Zero-point energy of ⁸⁰Se³⁵Cl from local energies

The ²Π state of ⁸⁰Se³⁵Cl, not rotating and with electron spin ignored, is modelled in cm⁻¹ on the whole line by

H = −1.774 d²/dx² + V, V = 27330y² + 600y³ + 1000y⁴, y = 1 − e⁻ˣ < 1.

Here x = 1.6(r − 2.143) for a bond length r in Å, and the reduced mass 24.325 u gives the kinetic coefficient K = 1.774. V was fitted to CCSD(T)/def2-TZVPP energies from 1.94 to 2.45 Å (rms error 0.9 cm⁻¹ about its unrounded minimum) and made to keep a single well outside that range; the rounded numbers define H.

Enclose the lowest eigenvalue E₀, and test the spectroscopic formulas for ⁸⁰Se³⁵Cl against it. All claims are about this model, not about experiment.

Bounds, including any figure marked "at least", are rounded outwards (lower ones down, upper ones up). Slacks and percentages come from the printed numbers.

Expanding, V = 27330(x² − 0.978x³ + 0.587x⁴ + …). Perturbation theory then gives levels Y₀₀ + ωₑ(v + ½) − ωₑxₑ(v + ½)², with ωₑ = 2√(1.774·27330) = 440.379019, ωₑxₑ = 1.619818 and Dunham's constant Y₀₀ = 0.019286.

A Morse curve D(y − η)² has levels (2v + 1)√(KD)(1 − η) − K(v + ½)². With D = 27250 and η = −6×10⁻⁵, V minus that curve is about −9.81×10⁻⁵ − 3.27y + 80y² + 600y³ + 1000y⁴, which is at least −0.03 (lowest at y = 0.017). So

E₀ ≥ √(1.774·27250)·1.00006 − 1.774/4 − 0.03 ≥ 219.40.

For A = d/dx + W(y), H = K A†A + U with U = V − KW² + K(1 − y)dW/dy, so E₀ ≥ min U. A linear W repeats the Morse comparison. A term wy² in W would cancel the 600y³ at w ≈ 1.36, and keeps U bounded below for |w| < √(1000/1.774) = 23.7. Take

W = −0.48903 + 124.133y + 1.36y²,
U ≈ 219.7877 − 0.00617y − 8.035y² + 1.024y³ + 996.7y⁴.

U has minima 219.7716 at y = −0.064 and 219.7714 at y = 0.063, so E₀ ≥ 219.771. That removes 92% of the Morse bound's slack. It is still 0.033 under the best upper bound below, 219.8037033. In an uncertified grid solution the discarded K⟨A†A⟩ accounts for 1.3×10⁻⁵ cm⁻¹, and the rest is the mean of U above the bound.

From above, take φ = exp(−123.72x − 124.2e⁻ˣ). Integrating by parts, 248.4⟨yⁿ⁺¹⟩ = (0.96 − n)⟨yⁿ⟩ + n⟨yⁿ⁻¹⟩, so ⟨y⟩ = 0.003865, ⟨y²⟩ = 0.00402514255, ⟨y³⟩ = 1.426×10⁻⁵ and ⟨y⁴⟩ = 4.8496×10⁻⁵. The kinetic energy is 1.774·123.72/2, and

E₀ ≤ ⟨H⟩ ≈ 109.739640 + 110.007146 + 0.008559 + 0.048496, at most 219.80385.

The local energy Hφ/φ ≈ 219.922 − 8.813y − 35.09y² + 600y³ + 1000y⁴ has variance σ² = 0.15458. Also V ≥ 27270(y + 0.0002)² − 1, which puts E₁ above 654.9. Temple's inequality, E₀ ≥ ⟨H⟩ − σ²/(E₁ − ⟨H⟩), then lowers ⟨H⟩ by 0.15458/(654.9 − 219.80385) ≈ 0.000355, to E₀ ≥ 219.80348.

Now multiply φ by a polynomial F(y). Any positive ψ gives Barta's bound E₀ ≥ min Hψ/ψ, which is the factorization with W = −ψ′/ψ; a linear program chooses F for it. Temple's bound uses the F of lowest energy (Ritz's). Each slack is the distance below 219.8037033, relative to the anharmonic shift |E₀ − ωₑ/2| = 0.386.

degree ≤ | Barta | slack | Temple | slack | Ritz (upper) | time
0 | 202.79 | 4410% | 219.80348 | 0.058% | 219.80385 | 200 ms
2 | 219.51 | 76% | 219.80351 | 0.050% | 219.803800 | 400 ms
4 | 219.752 | 13% | 219.8037026 | 0.00018% | 219.8037034 | 400 ms
6 | 219.8021 | 0.42% | 219.8037032 | 2.6×10⁻⁵% | 219.8037033 | 700 ms
8 | 219.803672 | 0.0081% | 219.8037032 | 2.6×10⁻⁵% | 219.8037033 | 3.4 s

Barta's certificate for degree ≤ 6 is F = 1 + 0.009183y + 0.03396y² − 0.4257y³ − 0.895y⁴ − 0.63y⁵ + 0.91y⁶. Its local energy dips to 219.80224 at y = −0.125, 219.80218 at y = −0.010 and 219.80223 at y = 0.097, while φ has an rms width of 0.063 in y. Sturm's theorem shows that neither F nor (H − 219.8021)(Fφ)/φ has a root with y ≤ 1.

Barta's bound passes Temple's for φ alone at degree 8. For ⁸⁰Se³⁵Cl the best enclosure is 219.8037032 ≤ E₀ ≤ 219.8037033 cm⁻¹. Hence ωₑ/2 = 220.190 is too high by at least 0.38, ωₑ/2 − ωₑxₑ/4 = 219.7846 is too low by at least 0.019 and ωₑ/2 − ωₑxₑ/4 + Y₀₀ = 219.803841 is too high by at least 0.00013.

Gaps and ratios use the printed bounds unless stated. Intermediate decimals and uncertified values are each rounded from full precision. The final lower bound is the table's at degree 6, and the worked certificates are lower rungs.